A renormalized lower bound for the spin-½ XYZ chain with a field along z and a Dzyaloshinskii–Moriya term

Each site n ∈ ℤ has a spin Sₙ of length ½ (ħ = 1), and

H = Σₙ [−SˣₙSˣₙ₊₁ − 0.5 SʸₙSʸₙ₊₁ − 0.2 SᶻₙSᶻₙ₊₁ − 0.75 Sᶻₙ + 0.5 (SᶻₙSˣₙ₊₁ − SˣₙSᶻₙ₊₁)].

Bound the ground-state energy per site, e, by consistent marginals that a matrix-product tensor compresses.

Bounds are rounded outwards (lower ones down, upper ones up). Gaps come from the printed numbers.

Take the matrix-product state with A(↑) = [[7, 0], [0, 3]] and A(↓) = [[0, 2], [2, 0]]. On the entries 11, 12, 22 of a symmetric M, its transfer map M → ΣAMAᵀ is [[49, 0, 4], [0, 25, 0], [4, 0, 9]], with leading eigenvalue 29 + 4√26 ≈ 49.40. Contracting with the fixed point [[0.910, 0], [0, 0.090]] (shown rounded) on both sides gives ⟨SˣₙSˣₙ₊₁⟩ = 0.04322, ⟨SʸₙSʸₙ₊₁⟩ = −0.03647, ⟨SᶻₙSᶻₙ₊₁⟩ = 0.24068, ⟨Sᶻₙ⟩ = 0.48412 and ⟨SᶻₙSˣₙ₊₁ − SˣₙSᶻₙ₊₁⟩ = 0.00000, so e ≤ −0.4362. Bond dimension χ = 16 gives e ≤ −0.436383. The best product state found has −0.425781, which puts the correlation energy at about 0.010602. Gaps to −0.436383, in brackets below, are fractions of that.

Minimizing the energy over density matrices of a window whose left and right marginals agree gives e ≥ −0.4453 on 2 sites (84%), −0.4407 on 3 (41%), −0.4385 on 4 (20%), −0.4375 on 5 (11%), −0.43694 on 6 (5.3%) and −0.43668 on 7 (2.8%), the last in 3 s.

Beyond six sites, keep only ω = (1⊗W⊗1)ρ(1⊗W⊗1)ᵀ, of side 4χ², where W sends the inner spins to the product of their matrices: ↑↑ → [[49, 0], [0, 9]], ↑↓ → [[0, 14], [6, 0]], ↓↑ → [[0, 6], [14, 0]], ↓↓ → [[4, 0], [0, 4]], and so on. If R and L multiply in one more spin's matrix on the right and on the left, the next length's ω′ ⪰ 0 has tr_right ω′ = (1⊗R)ω(1⊗R)ᵀ and tr_left ω′ = (L⊗1)ω(L⊗1)ᵀ. The true state meets all these conditions whatever the tensor, so each entry below is a lower bound on e. A column ends when it stalls, closes the gap or grows costly.

sites | side of ρ | the tensor above | a χ = 3 tensor with energy −0.436374 | a χ = 4 tensor with energy −0.436383
8 | 256 | −0.43654 (1.5%), 0.3 s | −0.43654 (1.5%), 0.4 s | −0.43654 (1.5%), 3 s
12 | 4096 | −0.436401 (0.17%), 0.3 s | −0.436399 (0.15%), 1 s | −0.436399 (0.15%), 9 s
16 | 65536 | −0.436388 (0.047%), 0.5 s | −0.436387 (0.038%), 2 s | −0.436386 (0.028%), 18 s
24 | 2²⁴ | −0.436387 (0.038%), 0.6 s | −0.436385 (0.019%), 4 s | not run
32 | 2³² | −0.436386 (0.028%), 0.8 s | not run | not run

Compression leaves a gap of 0.000002 at best in this table, 149 times smaller than the 0.000297 of seven full sites. A random χ = 2 tensor gives −0.43650 (1.1%) on 12 sites. Altogether −0.436385 ≤ e ≤ −0.436383. The lower bound comes from the table's entry for 24 sites and χ = 3, and the upper from the state with χ = 16, by separate certificates that are not printed.

uncertified mean | optimum on 24 sites, χ = 3 | a trial state of large χ
SˣₙSˣₙ₊₁ | 0.0492 | 0.0492
SʸₙSʸₙ₊₁ | −0.0392 | −0.0392
SᶻₙSᶻₙ₊₁ | 0.2372 | 0.2372
Sᶻₙ | 0.4791 | 0.4791
SᶻₙSˣₙ₊₁ − SˣₙSᶻₙ₊₁ | −0.0001 | −0.0001